Zero-point energy of ¹²C³¹P⁺ from local energies

The ³Π state of ¹²C³¹P⁺, not rotating and with electron spin ignored, is modelled in cm⁻¹ on the whole line by

H = −13.18 d²/dx² + V, V = 24050y² + 6500y³ + 2100y⁴, y = 1 − e⁻ˣ < 1.

Here x = 2.6(r − 1.619) for a bond length r in Å, and the reduced mass 8.6491 u gives the kinetic coefficient K = 13.18. V was fitted to B3LYP/def2-TZVPP energies from 1.42 to 1.96 Å (rms error 3 cm⁻¹ about its unrounded minimum) and made to keep a single well outside that range; the rounded numbers define H.

Enclose the lowest eigenvalue E₀, and test the spectroscopic formulas for ¹²C³¹P⁺ against it. All claims are about this model, not about experiment.

Bounds, including any figure marked "at least", are rounded outwards (lower ones down, upper ones up). Slacks and percentages come from the printed numbers.

Expanding, V = 24050(x² − 0.7297x³ + 0.2652x⁴ + …). Perturbation theory then gives levels Y₀₀ + ωₑ(v + ½) − ωₑxₑ(v + ½)², with ωₑ = 2√(13.18·24050) = 1126.01776, ωₑxₑ = 7.91563 and Dunham's constant Y₀₀ = −0.22430.

A Morse curve D(y − η)² has levels (2v + 1)√(KD)(1 − η) − K(v + ½)². With D = 19131 and η = −0.0045, V minus that curve is about −0.3874 − 172.2y + 4919y² + 6500y³ + 2100y⁴, which is at least −1.87 (lowest at y = 0.017). So

E₀ ≥ √(13.18·19131)·1.0045 − 13.18/4 − 1.87 ≥ 499.2.

For A = d/dx + W(y), H = K A†A + U with U = V − KW² + K(1 − y)dW/dy, so E₀ ≥ min U. A linear W repeats the Morse comparison. A term wy² in W would cancel the 6500y³ at w ≈ 5.78, and keeps U bounded below for |w| < √(2100/13.18) = 12.6. Take

W = −0.3649 + 42.66y + 5.75y²,
U ≈ 560.504 − 0.3523y − 32.22y² + 34.02y³ + 1664y⁴.

U has minima 560.348 at y = −0.104 and 560.344 at y = 0.094, so E₀ ≥ 560.34. That removes 99% of the Morse bound's slack. It is still 0.47 under the best upper bound below, 560.813684. In an uncertified grid solution the discarded K⟨A†A⟩ accounts for 0.0013 cm⁻¹, and the rest is the mean of U above the bound.

From above, take φ = exp(−42.4x − 42.7e⁻ˣ). Integrating by parts, 85.4⟨yⁿ⁺¹⟩ = (0.6 − n)⟨yⁿ⟩ + n⟨yⁿ⁻¹⟩, so ⟨y⟩ = 0.007026, ⟨y²⟩ = 0.0116767, ⟨y³⟩ = −2.69×10⁻⁵ and ⟨y⁴⟩ = 0.000411. The kinetic energy is 13.18·42.4/2, and

E₀ ≤ ⟨H⟩ ≈ 279.416 + 280.824 − 0.175 + 0.863, at most 560.93.

The local energy Hφ/φ ≈ 561.6 − 225.1y + 19.04y² + 6500y³ + 2100y⁴ has variance σ² = 391.28. Also V ≥ 19300(y + 0.012)² − 14, which puts E₁ above 1487. Temple's inequality, E₀ ≥ ⟨H⟩ − σ²/(E₁ − ⟨H⟩), then lowers ⟨H⟩ by 391.28/(1487 − 560.93) ≈ 0.423, to E₀ ≥ 560.50.

Now multiply φ by a polynomial F(y). Any positive ψ gives Barta's bound E₀ ≥ min Hψ/ψ, which is the factorization with W = −ψ′/ψ; a linear program chooses F for it. Temple's bound uses the F of lowest energy (Ritz's). Each slack is the distance below 560.813684, relative to the anharmonic shift |E₀ − ωₑ/2| = 2.20.

degree ≤ | Barta | slack | Temple | slack | Ritz (upper) | time
0 | −19143.5 | 896000% | 560.50 | 14% | 560.93 | 300 ms
2 | −6693.3 | 330000% | 560.52 | 13% | 560.93 | 300 ms
4 | −324.2 | 40200% | 560.8121 | 0.072% | 560.81396 | 500 ms
6 | 560.54 | 12% | 560.813655 | 0.0013% | 560.813688 | 600 ms
8 | 560.8075 | 0.28% | 560.813682 | 9.1×10⁻⁵% | 560.813684 | 1.1 s

Barta's certificate for degree ≤ 6 is F = 1 + 0.0658y + 0.051y² − 1.893y³ − 1.887y⁴ − 0.71y⁵ + 3.7y⁶. Its local energy dips to 1639 at y = −2.119, 560.560 at y = −0.243, 560.572 at y = −0.033, 560.549 at y = 0.140, 974 at y = 0.819 and 8831 at y = 0.972, while φ has an rms width of 0.11 in y. Sturm's theorem shows that neither F nor (H − 560.54)(Fφ)/φ has a root with y ≤ 1.

Barta's bound passes Temple's for φ alone at degree 6. For ¹²C³¹P⁺ the best enclosure is 560.813682 ≤ E₀ ≤ 560.813684 cm⁻¹. Hence ωₑ/2 = 563.01 is too high by at least 2.1, ωₑ/2 − ωₑxₑ/4 = 561.030 is too high by at least 0.21 and ωₑ/2 − ωₑxₑ/4 + Y₀₀ = 560.80567 is too low by at least 0.0080.

Gaps and ratios use the printed bounds unless stated. Intermediate decimals and uncertified values are each rounded from full precision. The final lower bound is the table's at degree 8, and the worked certificates are lower rungs.